Borromean windows of ABCD and its parts, in soft-core wells

Particles move in the three-dimensional continuum at zero total momentum, with H = Σkᵢpᵢ² + gΣxᵢⱼ v(rᵢⱼ), p = −i∇ and v(r) = 1.5 exp(−(r/0.7)²) − exp(−r²). Here k = ħ²/2m is 1 for A, 1 for B, 1/5 for C and 1 for D, and x is 1 for AB, 0.6 for AC, 1 for AD, 0 for BC, 0.5 for BD and 0 for CD. For ABC, ABD, ACD and ABCD, numbered as written, bound the critical g above which H has negative spectrum. Which can be bound while none of their parts is?

Bounds are rounded outwards (lower ones down, upper ones up), which can only narrow a proved window. The table's ratios come from the printed bounds, and are also rounded outwards.

Counting nodes at zero energy shows that p² + gv first binds at g₀ ∈ [7.2314, 7.2315]. So a pair binds at g₀(kᵢ + kⱼ)/x, which is in [14.462, 14.463] for AB, [14.462, 14.463] for AC, [14.462, 14.463] for AD and [28.925, 28.926] for BD.
If the kinetic energy T is at least Σaᵢⱼpᵢⱼ², with each pᵢⱼ conjugate to rᵢⱼ, then H ≥ 0 for g ≤ g₀ min(a/x). The naive shares (kᵢ + kⱼ)/(number of bodies − 1) drop each pair's overall motion, and Hall and Post's (kᵢ + kⱼ)(mᵢ + mⱼ)/Σm do not. Better still, take a simplex with squared edges Dᵢⱼ, put (Dⱼₗ − Dᵢₗ)/2Dᵢⱼ of each spectator's pₗ into pᵢⱼ, match T whenever pᵢ = −pⱼ and the rest vanish, and tune D until a is nearly proportional to x. Shares and their equations are exact rationals, used unrounded, and decimals of a/x are rounded down. In the other direction, a trial state has negative energy above g = ⟨T⟩/⟨−Σxv⟩.

ABC. For AB and AC, the naive a/x = (1, 1) gives 7.231, and Hall and Post's (4/7, 12/7) gives only 4.132. Edges D₁₂ = 58, D₁₃ = 35 and D₂₃ = 60 give p₁₂ = (p₁ − p₂)/2 + (25/116)p₃, p₁₃ = (p₁ − p₃)/2 + (1/35)p₂ and p₂₃ = (p₂ − p₃)/2 − (23/120)p₁. Matching needs
a₁₂ + 0.2222 a₁₃ + 0.4784 a₂₃ ≈ 2
0.0809 a₁₂ + a₁₃ + 0.0951 a₂₃ ≈ 1.2
0.5120 a₁₂ + 0.2794 a₁₃ + a₂₃ ≈ 1.2
so T ≈ 1.764 p₁₂² + 1.057 p₁₃² + 0.001340 p₂₃². Now a/x ≥ (1.764, 1.761), and nothing binds up to 12.734.

ABD. For AB, AD and BD, the naive a/x = (1, 1, 2) gives 7.231, and Hall and Post's (4/3, 4/3, 8/3) gives 9.641. Edges D₁₂ = 21, D₁₃ = 21 and D₂₃ = 26 give p₁₂ = (p₁ − p₂)/2 + (5/42)p₃, p₁₃ = (p₁ − p₃)/2 + (5/42)p₂ and p₂₃ = (p₂ − p₃)/2. Matching needs
a₁₂ + (64/441) a₁₃ + (1/4) a₂₃ = 2
(64/441) a₁₂ + a₁₃ + (1/4) a₂₃ = 2
(169/441) a₁₂ + (169/441) a₁₃ + a₂₃ = 2
so T = (1323/841) p₁₂² + (1323/841) p₁₃² + (668/841) p₂₃². Now a/x ≥ (1.573, 1.573, 1.588), and nothing binds up to 11.374.

ACD. For AC and AD, the naive a/x = (1, 1) gives 7.231, and Hall and Post's (12/7, 4/7) gives only 4.132. Edges D₁₂ = 35, D₁₃ = 58 and D₂₃ = 60 give p₁₂ = (p₁ − p₂)/2 + (1/35)p₃, p₁₃ = (p₁ − p₃)/2 + (25/116)p₂ and p₂₃ = (p₂ − p₃)/2 + (23/120)p₁. Matching needs
a₁₂ + 0.0809 a₁₃ + 0.0951 a₂₃ ≈ 1.2
0.2222 a₁₂ + a₁₃ + 0.4784 a₂₃ ≈ 2
0.2794 a₁₂ + 0.5120 a₁₃ + a₂₃ ≈ 1.2
so T ≈ 1.057 p₁₂² + 1.764 p₁₃² + 0.001340 p₂₃². Now a/x ≥ (1.761, 1.764), and nothing binds up to 12.734.

ABCD. For AB, AC, AD and BD, the naive a/x = (2/3, 2/3, 2/3, 4/3) gives 4.820, and Hall and Post's (1/2, 3/2, 1/2, 1) gives only 3.615. Edges D₁₂ = 67, D₁₃ = 54, D₁₄ = 67, D₂₃ = 78, D₂₄ = 87 and D₃₄ = 78 give p₁₂ = (p₁ − p₂)/2 + (12/67)p₃ + (10/67)p₄, p₁₃ = (p₁ − p₃)/2 + (11/108)(p₂ + p₄), p₁₄ = (p₁ − p₄)/2 + (10/67)p₂ + (12/67)p₃, p₂₃ = (p₂ − p₃)/2 − (1/12)p₁ − (3/52)p₄, p₂₄ = (p₂ − p₄)/2 and p₃₄ = (p₃ − p₄)/2 + (1/12)p₁ + (3/52)p₂. Matching needs
a₁₂ + 0.1585 a₁₃ + 0.1230 a₁₄ + 0.3403 a₂₃ + (1/4) a₂₄ + 0.00066 a₃₄ ≈ 2
0.1030 a₁₂ + a₁₃ + 0.1030 a₁₄ + 0.1736 a₂₃ + 0.1736 a₃₄ ≈ 1.2
0.1230 a₁₂ + 0.1585 a₁₃ + a₁₄ + 0.00066 a₂₃ + (1/4) a₂₄ + 0.3403 a₃₄ ≈ 2
0.4612 a₁₂ + 0.3622 a₁₃ + 0.00089 a₁₄ + a₂₃ + (1/4) a₂₄ + 0.1956 a₃₄ ≈ 1.2
0.4215 a₁₂ + 0.4215 a₁₄ + 0.3110 a₂₃ + a₂₄ + 0.3110 a₃₄ ≈ 2
0.00089 a₁₂ + 0.3622 a₁₃ + 0.4612 a₁₄ + 0.1956 a₂₃ + (1/4) a₂₄ + a₃₄ ≈ 1.2
so T ≈ 1.489 p₁₂² + 0.8926 p₁₃² + 1.489 p₁₄² + 0.002480 p₂₃² + 0.7434 p₂₄² + 0.002480 p₃₄². Now a/x ≥ (1.488, 1.487, 1.488, 1.486), and nothing binds up to 10.745.

Sums of correlated Gaussians (their number and time in brackets) give upper bounds. The last column is the critical g relative to the g at which one of the cluster's pairs first binds, so it is at most 1.
cluster | critical g ≥ | ≤, small basis | ≤, large basis | ratio
ABC | 12.734 | 14.661 (8, 0.1 s) | 14.088 (32, 0.5 s) | [0.880, 0.975]
ABD | 11.374 | 13.837 (8, 0.1 s) | 13.343 (32, 0.8 s) | [0.786, 0.923]
ACD | 12.734 | 14.525 (8, 0.09 s) | 14.088 (32, 0.6 s) | [0.880, 0.975]
ABCD | 10.745 | 13.392 (10, 0.2 s) | 12.928 (48, 2.3 s) | [0.742, 0.894]
ABC is bound with no bound part for 14.088 < g ≤ 14.462. ABD is bound with no bound part for 13.343 < g ≤ 14.462. ACD is bound with no bound part for 14.088 < g ≤ 14.462. ABCD has negative spectrum before any pair does, but ABD is only excluded up to 11.374, so which of them binds first is undecided.